Ground-state energy of soft matter in 3 dimensions with the flat-topped repulsion exp(−(r/1.15)⁸)

Identical classical particles lie in 3 dimensions at mean density 1, with the pair energy v(r) = exp(−(r/1.15)⁸). They may coincide. Bound e₀, the infimum of the energy per particle e over all periodic configurations, with any cell and any number of particles in it.

Bounds are rounded outwards (lower ones down, upper ones up). Unless stated otherwise, gaps come from the printed bounds.

Poisson summation gives, for any smooth and rapidly falling radial h,
e = [ĥ(0) − h(0)]/2 + ½ Σ n (v − h)(r) + ½ Σ m ĥ(k),
where n is the mean number of partners at distance r, m ≥ 0 is the Bragg intensity at |k| > 0 (1 for each reciprocal vector of a lattice), and transforms use exp(−2πik·x). The first term is Cohn and Kumar's bound if h ≤ v and ĥ ≥ 0. Numerically v̂(0) = 5.663, and v̂ dips to −0.37 at k = 0.81, so h = v isn't allowed. The bcc crystal has its first Bragg shell at 1.122, and putting that at the dip would take (1.122/0.81)³ = 2.7 particles per site.

The best trial crystal from a wider scan, and four of its rivals, with each pair on a site costing v(0) = 1. Both v and e use the unrounded r, and e covers all shells, with the tail bounded.
crystal | per site | first three r (n) on other sites | v(r) | e, at most
fcc | 2 | 1.414 (24), 2 (12), 2.449 (48) | 0.00535, <10⁻¹², <10⁻¹² | 0.5643
ideal hcp | 2 | 1.414 (24), 2 (12), 2.309 (4) | 0.00535, <10⁻¹², <10⁻¹² | 0.5643
bcc | 2 | 1.375 (16), 1.587 (12), 2.245 (24) | 0.0154, 1.89×10⁻⁶, <10⁻¹² | 0.624
fcc | 3 | 1.619 (36), 2.289 (18), 2.804 (72) | 2.01×10⁻⁷, <10⁻¹², <10⁻¹² | 1.001
ideal hcp | 3 | 1.619 (36), 2.289 (18), 2.644 (6) | 2.01×10⁻⁷, <10⁻¹², <10⁻¹² | 1.001

A certificate of degree 3. With x = 0.6πr² and y = πk²/0.6, the transform takes x, x², x³ times e⁻ˣ to 1.5 − y, 3.75 − 5y + y², 13.125 − 26.25y + 10.5y² − y³ times 0.6^(−3/2) e⁻ʸ. So
h = (0.999 + 0.125x + 0.0703x² − 0.0418x³) e⁻ˣ has
ĥ = 0.6^(−3/2) (0.9015 + 0.62075y − 0.3686y² + 0.0418y³) e⁻ʸ.
Interval arithmetic proves h ≤ v and ĥ ≥ 0. It's nearly tight at r = 0 (v = 1.000, h = 0.9990), r = 1.41 (v = 0.006054, h = 0.006008) and k = 0.96 (ĥ = 0.00019). With ĥ(0) = 1.9397 it gives e₀ ≥ 0.470.

Higher degrees, verified in the same way, with the best of five widths. Gaps are relative to the upper bound. The shells (uncertified) are the first with a weight over 0.001 in the relaxed optimum, the cheapest n, m ≥ 0 that obey Poisson's formula to that degree. No configuration need have them.
degree | x/πr² | r (n) | k (m) | lower bound | gap | seconds (for that width)
3 | 0.6 | 0 (0.79), 1.411 (26.7) | 0.96 (15.2) | 0.4727 | 16% | 0.06
7 | 0.6 | 0 (0.88), 1.411 (25.4), 2.374 (64.8) | 0.928 (13.6), 1.566 (36.1) | 0.5128 | 9.1% | 0.1
15 | 0.6 | 0 (0.89), 1.411 (25.3), 2.315 (48) | 0.924 (13.4), 1.517 (25.5) | 0.5173 | 8.3% | 0.2
27 | 1 | 0 (0.89), 1.411 (25.3), 2.312 (47) | 0.924 (13.4), 1.514 (24.9) | 0.5175 | 8.3% | 0.3
41 | 1 | 0 (0.89), 1.411 (25.3), 2.311 (46.9) | 0.924 (13.4), 1.514 (24.9) | 0.5175 | 8.3% | 0.6
So 0.5175 ≤ e₀ ≤ 0.5643.

The gap, from unrounded values, shell by shell in the best trial state:
shell | n or m | share of gap
r = 0 | 1 | under 0.1%
r = 1.414 | 24 | 0.4%
r = 2 | 12 | 28.6%
k = 0.866 | 8 | 38.8%
k = 1 | 6 | 21.9%
k = 1.414 | 12 | 5.7%
Farther shells supply 4.6%.

The last h also proves e₀ ≥ 1.0175ρ − 0.5 at every density ρ. If no two particles are closer than r₀, h ≤ v is only needed beyond it, and degree 41 gives e ≥ 0.5254 for r₀ = 0.1, e ≥ 0.5509 for r₀ = 0.2 and e ≥ 0.5989 for r₀ = 0.3. So no configuration that keeps all particles 0.3 apart can reach e₀.